One electron on the bare nuclei of cysteine

The 14 nuclei of C₃H₇NO₂S are fixed by this idealized Z-matrix, in bohr and degrees:
N1
C2 N1 2.8
C3 C2 2.9 N1 112
S4 C3 3.45 C2 112 N1 60
C5 C2 2.9 N1 111 C3 −120
O6 C5 2.3 C2 127 N1 155
O7 C5 2.55 C2 113 N1 −25
H8 N1 1.95 C2 109 C3 60
H9 N1 1.95 C2 107 C3 170
H10 C2 2.05 N1 108 H8 180
H11 C3 2.05 C2 111 N1 −60
H12 C3 2.05 C2 111 N1 180
H13 S4 2.55 C3 95 C2 −45
H14 O7 1.85 C5 104 C2 180
One nonrelativistic electron in ℝ³ has H = −½Δ − Σ Zᵢ/rᵢ in atomic units. We enclose the deepest levels of this ion, C₃H₇NO₂S⁶³⁺.

Bounds are rounded outwards (lower ones down, upper ones up). Percentages come from the printed numbers.

Near a nucleus Z, the other 13 attract by Φ + U₁ + U₂ + …, where the multipole Uₗ has the angular mean square (Mₗrˡ)²/(2l+1), so M₁ is the field. Its 1s level should be near e = −Z²/2 − Φ. Distances are shown rounded, but all sums use them unrounded.
S4: Φ = 7/6.01 + 6/5.27 + 6/3.45 + 6/7.82 + 8/8.76 + 8/9.72 + 1/6.65 + 1/7.84 + 1/5.59 + 2×1/4.51 + 1/2.55 + 1/11.2 ≈ 7.927, so e ≈ −135.927. The fields, 0.50 from C3, 0.22 from C2, 0.19 from N1, 0.15 from H13 and 9 more, combine to M₁ = 1.31; M₂ = 0.213 and M₃ = 0.055.

Cutting space into disjoint balls and their exterior, with Neumann conditions, lowers every level. For a nucleus alone in a ball of radius d, the slopes of hydrogen's regular s and p solutions at Zd give floors, in units of Z²: S (d = 0.9) has its first two levels above −0.501×256 and −0.127×256; O (d = 0.6) has no level under −0.509×64; N (d = 0.7) has no level under −0.508×49; C (d = 0.7) has no level under −0.522×36; H (d = 0.5) has no level under −3.056. In O7's ball the others attract by at most Σ Z/(distance − 0.6) ≈ 7/4.42 + 6/3.95 + 6/6.24 + 16/9.12 + 6/1.95 + 8/3.60 + 1/4.59 + 1/3.66 + 1/4.96 + 1/6.47 + 1/6.98 + 1/8.62 + 1/1.25, which rounds up to 13.1. The exterior's potential is harmonic, so it is lowest on some ball's surface. For each ball, here are that attraction, the floors under its first two levels, and the floor under the potential on its surface.
ball | others | first | second | surface
N1 | 14.8 | −39.7 | – | −24.8
C2 | 18.8 | −37.6 | – | −27.4
C3 | 17.4 | −36.2 | – | −26.0
S4 | 9.7 | −138.0 | −42.3 | −27.5
C5 | 19.3 | −38.1 | – | −27.9
O6 | 12.9 | −45.5 | – | −26.3
O7 | 13.1 | −45.7 | – | −26.5
H10 (the worst H) | 16.8 | −19.9 | – | −18.8
So at most one level lies under ρ = −45.7, set by O7's first level, and the ground energy is at least −138, against −2048 for the united atom. The balls tried give no ρ a full hartree above the 1s levels of C, N and O, so those aren't enclosed.

With that count, Temple's lower bound lies about σ²/(−45.7 − e) under the energy of a trial function with variance σ². A plain 1s has σ² ≈ M₁²/Z² + 9M₂²/2Z⁴ + 45M₃²/Z⁶. The factor 1 + Σ Uₗ(1/(lZ²) + r/((l+1)Z)), over l ≤ L, cancels those multipoles and gains about 9M₁²/4Z⁴ + 15M₂²/2Z⁶ + 525M₃²/8Z⁸.
S4: σ² ≈ 1.31²/256 + 0.213²/14564 + 0.055²/372827 ≈ 0.0067, and with every remainder bounded it is at most 0.0067, costing 0.0067/90.2 = 7.4×10⁻⁵. Polarizing gains 5.9×10⁻⁵ + 2.0×10⁻⁸ + 4.6×10⁻¹¹, and leaves σ² ≤ 3.5×10⁻⁶, 3.4×10⁻⁸, 2.5×10⁻⁸ for L = 1, 2, 3.

Temple's and Ritz's bounds take 90 ms of interval arithmetic. The table has the level's enclosure without polarization, its widths before rounding as L grows, and the best enclosure.
level | near | L=0 | widths at L=1, 2, 3 | best | width/Φ
1 | S4 | [−135.927235, −135.927159] | 4×10⁻⁸, 3×10⁻¹⁰, 2×10⁻¹⁰ | [−135.927218440, −135.927218439] | 1×10⁻⁸%

To more digits S4's e is in [−135.9271599, −135.9271598], so level 1 lies between 5.85×10⁻⁵ and 5.87×10⁻⁵ below it. The balls' −138 was 1.5% too low.